Handy–Bessis bounds for the potential −3/r + 0.25r⁴ (three dimensions, ℓ = 2)

A particle in three dimensions has H = ½p² + V(r), with V = −3/r + 0.25r⁴ and ħ = m = 1. Its angular momentum is ℓ = 2. Bound the lowest level of this sector, E₀.

Bounds, including derived ones, are rounded outwards (lower ones down, upper ones up). Widths come from the printed numbers.

The reduced radial function u obeys −0.5u″ + Uu = Eu, with U = 3r⁻² − 3r⁻¹ + 0.25r⁴, and vanishes at the origin like r³. The lowest state has no node, so μₜ = ∫rᵗ Gu dr, with G = r³, are the moments of a positive measure. For a test function Gh, (H − E)Gh = GR with
  R = −0.5h″ − 3r⁻¹h′ + (0.25r⁴ − 3r⁻¹ − E)h.
At E = E₀, ∫GRu dr = 0. Taking h = rᵗ gives
  0.25μₜ₊₄ − Eμₜ − 3μₜ₋₁ − 0.5t(t + 5)μₜ₋₂ = 0
With μ₀ = 1, in terms of E, μ₁, μ₋₁, μ₂ and μ₃,
  μ₄ = 4E + 12μ₋₁
  μ₅ = 12 + 4Eμ₁ + 12μ₋₁
  μ₆ = 28 + 12μ₁ + 4Eμ₂
  μ₇ = 48μ₁ + 12μ₂ + 4Eμ₃

Their Hankel matrix must be positive, also when weighted by r⁻¹. For instance,
  μ₂μ₄ − μ₃² = 4Eμ₂ + 12μ₂μ₋₁ − μ₃² ≥ 0
  μ₃μ₅ − μ₄² = −16E² + 12μ₃ − 96Eμ₋₁ + 4Eμ₁μ₃ + 12μ₃μ₋₁ − 144μ₋₁² ≥ 0
Where that fails, some h has R > 0, which the integral above forbids at E₀. At E = 1.7,
  h = r⁴ − 12r³ + 54r² − 107.7r + 80.48
  h′ = 4r³ − 36r² + 108r − 107.7
  h″ = 12r² − 72r + 108
  R = 0.25r⁸ − 3r⁷ + 13.5r⁶ − 26.925r⁵ + 18.42r⁴ + 17.4r³ − 73.8r² + 165.09r − 191.716 + 81.66r⁻¹
R is positive for r > 0, with minimum 0.065 at r ≈ 2.24. As h > 0 too, the local energy E + R/h exceeds E, and E₀ > 1.7 (Barta).
At E = 3.3,
  h = r⁴ − 2r³ − 24r² + 96r − 97.2
  h′ = 4r³ − 6r² − 48r + 96
  h″ = 12r² − 12r − 48
  R = 0.25r⁸ − 0.5r⁷ − 6r⁶ + 24r⁵ − 27.6r⁴ + 3.6r³ + 67.2r² − 220.8r + 200.76 + 3.6r⁻¹
R is positive for r > 0, with minimum 0.46 at r ≈ 1.87. Here h changes sign at r ≈ 2.21. Kept only where h < 0, so that hR < 0, the test function is a trial state of energy below E, so E₀ < 3.3.
The table has the best bounds found as more moments are used, each with an exactly checked h. Diagonalization guides the search for E. The interval's width is relative to the first excitation energy in this sector, E₁ − E₀ ≈ 3.85.

moments up to | matrix size | E₀ | width | seconds
r⁴ | 3 | none | — | 0.02
r⁶ | 4 | ≥ −1.7 | — | 0.04
r⁸ | 5 | [1.76, 2.9] | 0.30 | 0.04
r¹⁰ | 6 | [1.84, 1.946] | 0.028 | 0.05
r¹² | 7 | [1.9157, 1.937] | 0.0055 | 0.06
r¹⁴ | 8 | [1.9164, 1.9207] | 0.0011 | 0.07
r¹⁶ | 9 | [1.91983, 1.9207] | 2.3×10⁻⁴ | 0.08
r²⁰ | 11 | [1.9199507, 1.919977] | 6.8×10⁻⁶ | 0.1
r²⁴ | 13 | [1.91995527, 1.9199561] | 2.2×10⁻⁷ | 0.2

With moments up to r¹⁰: without the matrix weighted by r⁻¹, only E₀ ≥ 1.81 is found. Any positive factor may multiply both the measure and the test function, which changes the recursion. With moments up to r¹⁰, and factors scaled to the diagonalized state's size:

factor | E₀ | width
exp(−r) | [1.904, 2.01] | 0.028
exp(−3r) | [1.878, 1.98] | 0.026
exp(−7r) | [1.84, 2.6] | 0.20
exp(−0.4r²) | [1.914, 1.929] | 0.0039
exp(−r²) | [1.9185, 1.9246] | 0.0016
exp(−2r²) | [−11.7, 2.20] | 3.6

With the factor exp(−r²),
  R = −0.5h″ + (2r − 3r⁻¹)h′ + (0.25r⁴ − 2r² + 7 − 3r⁻¹ − E)h
  0.25μₜ₊₄ − 2μₜ₊₂ + [(2t + 7) − E]μₜ − 3μₜ₋₁ − 0.5t(t + 5)μₜ₋₂ = 0
At E = 1.86,
  h = r⁴ − 10r³ + 33r² − 40r + 39.5
  h′ = 4r³ − 30r² + 66r − 40
  h″ = 12r² − 60r + 66
  R = 0.25r⁸ − 2.5r⁷ + 6.25r⁶ + 10r⁵ − 42.985r⁴ − 34.4r³ + 234.62r² − 264.6r + 92.03 + 1.5r⁻¹
R is positive for r > 0, with minimum 0.16 at r ≈ 1.00. Also h > 0, so E₀ > 1.86.
At E = 1.933,
  h = r⁴ − 14.1r² + 23.5r − 37
  h′ = 4r³ − 28.2r + 23.5
  h″ = 12r² − 28.2
  R = 0.25r⁸ − 5.525r⁶ + 5.875r⁵ + 32.017r⁴ − 50r³ − 71.8447r² + 208.3745r − 159.279 + 40.5r⁻¹
R is positive for r > 0, with minimum 0.033 at r ≈ 1.44. Here h changes sign at r ≈ 3.22, so E₀ < 1.933.

moments up to | E₀ with this factor | width | seconds
r⁴ | none | — | 0.02
r⁶ | [1.1, 2.36] | 0.33 | 0.04
r⁸ | [1.878, 1.930] | 0.014 | 0.05
r¹⁰ | [1.9185, 1.9246] | 0.0016 | 0.05
r¹² | [1.91972, 1.9205] | 2.0×10⁻⁴ | 0.07
r¹⁴ | [1.91990, 1.919962] | 1.6×10⁻⁵ | 0.08
r¹⁶ | [1.9199539, 1.919962] | 2.1×10⁻⁶ | 0.09
r²⁰ | [1.91995541, 1.91995550] | 2.3×10⁻⁸ | 0.1

E₀ is concave in the coefficient of r⁻¹ in V, with slope ⟨r⁻¹⟩. The same method gives E₀ ≥ 1.5814801 at −3.4 and E₀ ≥ 2.2529737 at −2.6. The chords to E₀ ≤ 1.91995550 at −3 put ⟨r⁻¹⟩ in [0.832, 0.847], and diagonalization gives 0.839.

Perturbation theory about the Coulomb potential −9/r, whose lowest state is r³ exp(−3r), multiplies that state by 1 + h₁ + h₂ + …, with
  h₁ = (1440r − 100r² − 50r³ − 25r⁴ − 12r⁵)/720
  h₂ = (369548900r² − 56540750r³ − 22264375r⁴ − 8524740r⁵ − 3031140r⁶ + 1575900r⁷ + 505575r⁸ + 138600r⁹ + 27216r¹⁰)/195955200
Its partial sums, of the terms as rounded, compare with the best bounds on E₀ as follows.

order | energy term | sum | (sum − nearer bound)/(E₁ − E₀)
0 and 1 | 89/36 ≈ 2.472 | 2.472 | 0.14
2 | ≈ −1.201 | 1.271 | −0.17
3 | ≈ 5.330 | 6.601 | 1.2
4 | ≈ −99.072 | −92.471 | −25

Let E* be the lowest level for ℓ = 3. With test functions r⁴ exp(−r²) h,
  R = −0.5h″ + (2r − 4r⁻¹)h′ + (0.25r⁴ − 2r² + 9 − 3r⁻¹ − E)h
  0.25μₜ₊₄ − 2μₜ₊₂ + [(2t + 9) − E]μₜ − 3μₜ₋₁ − 0.5t(t + 7)μₜ₋₂ = 0
  μ₄ = −36 + 4E + 12μ₋₁ + 8μ₂
  μ₅ = 12 − 44μ₁ + 4Eμ₁ + 16μ₋₁ + 8μ₃
  μ₆ = −252 + 32E + 12μ₁ + 96μ₋₁ + 12μ₂ + 4Eμ₂
At E = 3.78,
  h = r⁴ − 10r³ + 32r² − 37r + 37
  h′ = 4r³ − 30r² + 64r − 37
  h″ = 12r² − 60r + 64
  R = 0.25r⁸ − 2.5r⁷ + 6r⁶ + 10.75r⁵ − 41.53r⁴ − 41.2r³ + 229.04r² − 213.14r + 16.14 + 37r⁻¹
R is positive for r > 0, with minimum 0.42 at r ≈ 1.12. Also h > 0, so E* > 3.78.
At E = 3.854,
  h = r⁴ − 2r³ − 4r² + 8.4r − 21.3
  h′ = 4r³ − 6r² − 8r + 8.4
  h″ = 12r² − 12r − 8
  R = 0.25r⁸ − 0.5r⁷ − 3r⁶ + 6.1r⁵ + 15.821r⁴ − 42.092r³ − 9.984r² + 102.0264r − 98.8098 + 30.3r⁻¹
R is positive for r > 0, with minimum 0.012 at r ≈ 1.46. Here h changes sign at r ≈ 3.12, so E* < 3.854.
Moments up to r²⁰ put E* in [3.84580069, 3.84580080], and E* − E₀ in [1.92584519, 1.92584539].